The saturation field of the spin-(3/2, ½, ½, 3/2) Heisenberg orthogonal-dimer chain

Each cell n ∈ ℤ has spins aₙ, bₙ, cₙ and dₙ of lengths 3/2, ½, ½ and 3/2 (ħ = 1), and

H = H₀ − h Sᶻ_total, with H₀ = Σₙ [aₙ·bₙ + aₙ·cₙ + bₙ·dₙ + cₙ·dₙ − 0.5 (bₙ·cₙ + dₙ·aₙ₊₁)].

Bracket h_sat, the least h at which the polarized state is a ground state.

Upper bounds are rounded up.

The polarized state has ⟨H₀⟩ = 4 × 3/4 − 0.5 × 1/4 − 0.5 × 9/4 = 1.75 per cell. A magnon (one spin lowered by a step) of momentum k costs an eigenvalue of h + T, where the Hermitian matrix T has

T_aa = −0.25, T_bb = −2.75, T_cc = −2.75, T_dd = −0.25, T_ab = 0.5√3, T_ac = 0.5√3, T_ad = −0.75 e^(−ik), T_bc = −0.25, T_bd = 0.5√3, T_cd = 0.5√3.

With u = cos k, det(h + T) = (h − 2.5)(h³ − 3.5h² − 2h − 2.25u + 2.25). This is h(h − 4)(h + 0.5)(h − 2.5) at k = 0 and (h − 1)(h − 2.5)(h² − 2.5h − 4.5) at k = π. Over all k, the largest root in h occurs at k = 0. Below it a magnon lowers the energy, so h_sat ≥ h₁ = 4, where det(h + T) = −3.375(u − 1).

For each spin let ν = s − Sᶻ and β = S⁺/√(2s). Then, summing the quadratic form over sites, H = const + β†(h + T)β + V, with

V = Σₙ [ν(aₙ)ν(bₙ) + ν(aₙ)ν(cₙ) + ν(bₙ)ν(dₙ) + ν(cₙ)ν(dₙ) − 0.5 [ν(bₙ)ν(cₙ) + ν(dₙ)ν(aₙ₊₁)] + (h − 0.25) ν(aₙ)(ν(aₙ) − 1)/3 + (h − 0.25) ν(dₙ)(ν(dₙ) − 1)/3].

At h = 4, with |A|² = A†A, β†(h + T)β = Σₙ [(1/20) |2a⁺ₙ + 5b⁺ₙ − c⁺ₙ + 2d⁺ₙ|² + (3/10) |a⁺ₙ + 2c⁺ₙ + d⁺ₙ|² + (1/4) |d⁺ₙ − a⁺ₙ₊₁|² + (1/2) |a⁺ₙ − d⁺ₙ|²]. Magnons attract through ν(bₙ)ν(cₙ) and ν(dₙ)ν(aₙ₊₁), so h₁ might not suffice.

From above, H is the sum of the translates of

K = a₁·b₁ + a₁·c₁ + b₁·d₁ + c₁·d₁ − (1/2) (b₁·c₁ + d₁·a₂) − h[(1/2) (aᶻ₁ + aᶻ₂) + bᶻ₁ + cᶻ₁ + dᶻ₁],

whose polarized state lies below all its states with 1, 2, 3 and 4 magnons beyond h ≈ 4.5443, 3.840, 2.976 and 2.366 respectively (no larger number needs more than the highest of these), so h_sat ≤ 4.545. Adding to K the best terms that cancel between translates gives 4.00001.

So 4 ≤ h_sat ≤ 4.00001, which is within 0.00001 of h₁. The upper bound comes from K with the best terms added, by a separate certificate that is not printed.

With coupling g on bₙ·cₙ + dₙ·aₙ₊₁, the cluster a₁…c₂ confirms each h₁ as h_sat to 0.00001:

g | h₁ | reached at
each of −0.25, −0.75, −1, −1.5 and −2 | 4 | k = 0